Proving the ground-state spin of a seven-site cluster with 12 bonds as a site energy varies

The seven sites have one orbital each, and the 12 bonds are 1–2–…–7, 1–3, 2–7, 3–7, 4–6, 4–7 and 5–7. The Hamiltonian is H = −t Σ hᵢⱼ + U Σ nᵢ↑nᵢ↓, where hᵢⱼ = Σσ (c†ᵢσ cⱼσ + h.c.) hops along a bond. Here t = −1 and U = 8, so energies are in units of |t|.

Let H(λ) be this Hamiltonian with the energy of site 3 raised by λ. E(S) is the finite model's lowest energy with five electrons and total spin S. Which spin is lowest at each point of 2 ≤ λ ≤ 5?

Lower bounds are rounded down, intervals where the spin is proved are rounded inwards, and those that contain a crossing outwards. Percentages come from the printed intervals.

Values on a grid prove nothing in between, but each E is a minimum of functions linear in λ, and so is concave. It therefore lies above the chord through any two lower bounds, between their points, and below the straight line ⟨H(λ)⟩ of any one trial state, whose slope is that state's occupation of the shifted sites. The lower bounds below come from verified Cholesky factorizations (the numbers of multiplets are 490 for S = 1/2 and 224 for S = 3/2; 0.5 s in all), and the lines from the lowest state at each point, rounded upwards.

λ | E(1/2) ≥ | line above E(1/2) | E(3/2) ≥ | line above E(3/2) | other spins ≥
2 | −4.6221 | −5.4215 + 0.3998λ | −4.5058 | −5.2144 + 0.3544λ | −4.3321
3 | −4.2999 | −5.0569 + 0.2524λ | −4.2639 | −4.7091 + 0.1485λ | −4.0124
3.35 | −4.2187 | −4.9314 + 0.2128λ | −4.2185 | −4.6007 + 0.1142λ | −3.9281
3.5 | −4.1879 | −4.8801 + 0.1978λ | −4.2022 | −4.5653 + 0.1038λ | −3.8956
5 | −3.9750 | −4.4736 + 0.0998λ | −4.0920 | −4.3579 + 0.0533λ | −3.6590

The lines above E(3/2) from λ = 3.5 and 5 meet at λ ≈ 4.1069, at a height of −4.1390. The nearest rival chord, under E(1/2), is at −4.1018 there and clears both ends too, so S = 3/2 on that whole interval. Between λ = 3 and 3.35, the chord under E(3/2) minus the line −5.0569 + 0.2524λ above E(1/2) goes from 0.0358 to −0.00714, which gives S = 1/2 from 3 up to 3.291. Between λ = 3.5 and 3.35, the chord under E(1/2) minus the line −4.5653 + 0.1038λ above E(3/2) goes from 0.0141 to −0.00113, which gives S = 3/2 from 3.5 down to 3.362. The points were chosen one at a time, each near the middle of a long stretch that was still open. Using every interval's chords and the lines from its two ends, they decide this much:

point added | proved | share of the range left open
2 and 5 | S = 1/2 on (2, 2.44); S = 3/2 on (4.29, 5) | 62%
3 | S = 1/2 on (2, 3.21); S = 3/2 on (3.94, 5) | 24%
3.5 | S = 1/2 on (2, 3.3); S = 3/2 on (3.39, 5) | 3.0%
3.35 | S = 1/2 on (2, 3.35); S = 3/2 on (3.357, 5) | 0.23%

The doublet and the quartet cross somewhere in 3.350 ≤ λ ≤ 3.357. At λ = 3.35 their lines' slopes are 0.2128 and 0.1142, so raising λ favours the quartet.